A particle in a wavy disc with the harmonics 2 and 5

A hard wall follows (ρ cos t, ρ sin t), with ρ = 1 + 0.1 cos 2t + 0.1 cos 5t. Bound the lowest eigenvalue λ of the continuum −∇² inside.

Bounds, including those on the sums u and v, are rounded outwards (lower ones down, upper ones up). Percentages come from the printed bounds.

The area is 1.01π, so Faber–Krahn gives λ ≥ 5.725. In polar coordinates, these two sums solve −∇²ψ = k²ψ exactly, for k = 2.41 and 2.55:

u = J₀(2.41r) − 0.02 J₁(2.41r) cos θ + 0.29 J₂(2.41r) cos 2θ − 0.19 J₃(2.41r) cos 3θ − 0.22 J₄(2.41r) cos 4θ + 8.3 J₅(2.41r) cos 5θ − 1.3 J₆(2.41r) cos 6θ − 58 J₇(2.41r) cos 7θ
v = J₀(2.55r) + 0.04 J₁(2.55r) cos θ + 0.31 J₂(2.55r) cos 2θ − 0.17 J₃(2.55r) cos 3θ + 0.04 J₄(2.55r) cos 4θ + 6 J₅(2.55r) cos 5θ − 0.35 J₆(2.55r) cos 6θ − 39 J₇(2.55r) cos 7θ

Along the part of the wall that symmetry doesn't repeat, with each term rounded to four decimals and left out if that gives zero:

t | r | u on the wall | v on the wall
0° | 1.200 | −0.2213 − 0.0076 + 0.1400 − 0.0550 − 0.0260 + 0.3058 − 0.0122 − 0.1167 = 0.0070 | −0.2797 + 0.0127 + 0.1508 − 0.0543 + 0.0056 + 0.2805 − 0.0044 − 0.1128 = −0.0016
15° | 1.112 | −0.1340 − 0.0086 + 0.1175 − 0.0337 − 0.0102 + 0.0571 + 0.0185 = 0.0066 | −0.1999 + 0.0154 + 0.1289 − 0.0336 + 0.0022 + 0.0527 + 0.0179 = −0.0164
30° | 0.963 | 0.0438 − 0.0093 + 0.0606 + 0.0063 − 0.1005 + 0.0036 + 0.0239 = 0.0284 | −0.0266 + 0.0176 + 0.0682 − 0.0014 − 0.0937 + 0.0013 + 0.0234 = −0.0112
45° | 0.929 | 0.0885 − 0.0078 + 0.0227 + 0.0112 − 0.0696 − 0.0153 = 0.0297 | 0.0184 + 0.0149 + 0.0231 − 0.0025 − 0.0651 − 0.0150 = −0.0262
60° | 1.000 | −0.0027 − 0.0052 − 0.0627 + 0.0380 + 0.0072 + 0.0687 − 0.0045 − 0.0177 = 0.0211 | −0.0729 + 0.0097 − 0.0702 + 0.0384 − 0.0016 + 0.0639 − 0.0016 − 0.0173 = −0.0516
75° | 1.010 | −0.0151 − 0.0027 − 0.1096 + 0.0275 − 0.0074 + 0.1387 + 0.0365 = 0.0679 | −0.0852 + 0.0049 − 0.1224 + 0.0277 + 0.0016 + 0.1290 + 0.0356 = −0.0088
90° | 0.900 | 0.1277 − 0.1128 − 0.0100 + 0.0025 = 0.0074 | 0.0582 − 0.1280 + 0.0022 + 0.0009 = −0.0667
105° | 0.817 | 0.2421 + 0.0030 − 0.0868 − 0.0167 − 0.0035 − 0.0524 − 0.0088 = 0.0769 | 0.1764 − 0.0059 − 0.0996 − 0.0171 + 0.0008 − 0.0493 − 0.0087 = −0.0034
120° | 0.900 | 0.1277 + 0.0056 − 0.0564 − 0.0298 + 0.0050 − 0.0425 − 0.0025 + 0.0088 = 0.0159 | 0.0582 − 0.0108 − 0.0640 − 0.0304 − 0.0011 − 0.0398 − 0.0009 + 0.0086 = −0.0802
135° | 1.071 | −0.0875 + 0.0067 − 0.0311 + 0.0180 + 0.1317 + 0.0392 = 0.0770 | −0.1557 − 0.0122 − 0.0312 − 0.0039 + 0.1220 + 0.0382 = −0.0428
150° | 1.137 | −0.1595 + 0.0074 + 0.0686 + 0.0109 + 0.2096 + 0.0091 − 0.0710 = 0.0751 | −0.2237 − 0.0130 + 0.0749 − 0.0024 + 0.1932 + 0.0033 − 0.0689 = −0.0366
165° | 1.061 | −0.0760 + 0.0093 + 0.1139 + 0.0305 − 0.0087 − 0.0463 − 0.0135 = 0.0092 | −0.1446 − 0.0170 + 0.1262 + 0.0306 + 0.0019 − 0.0429 − 0.0131 = −0.0589
180° | 1.000 | −0.0027 + 0.0104 + 0.1254 + 0.0380 − 0.0143 − 0.1374 − 0.0045 + 0.0353 = 0.0502 | −0.0729 − 0.0194 + 0.1404 + 0.0384 + 0.0032 − 0.1278 − 0.0016 + 0.0345 = −0.0052

A fine grid with a bound on the second derivative proves u ≥ 0.0038 and v ≤ −0.0015 on the whole wall. As v(0) = 1, a nodal domain of v lies inside, so λ ≤ 2.55² = 6.5025. If u were negative somewhere inside, that nodal domain would have the level 2.41², and so by Faber–Krahn an area of at least 0.9957π. For r ≤ 0.15, |Jₘ(x)| ≤ (x/2)ᵐ/m! gives u ≥ J₀(0.3615) − 0.009 > 0. The remaining area 0.9875π is too small. So u is positive, and by Barta λ ≥ 2.41² = 5.8081. Linear programs for the coefficients, which must leave a margin for the gaps in the grid, give:

highest order | lower | upper | gap/upper | time
0 | 4.01 | 8.68 | 54% | 0.1 s
1 | 4.24 | 8.12 | 48% | 0.2 s
2 | 4.83 | 7.27 | 34% | 0.2 s
4 | 4.83 | 7.26 | 33% | 0.3 s
7 | 5.85 | 6.47 | 9.6% | 0.4 s
11 | 5.95 | 6.36 | 6.4% | 0.6 s
17 | 6.08 | 6.24 | 2.6% | 1.1 s

The best lower bound, 6.08, beats Faber–Krahn by 6.2%.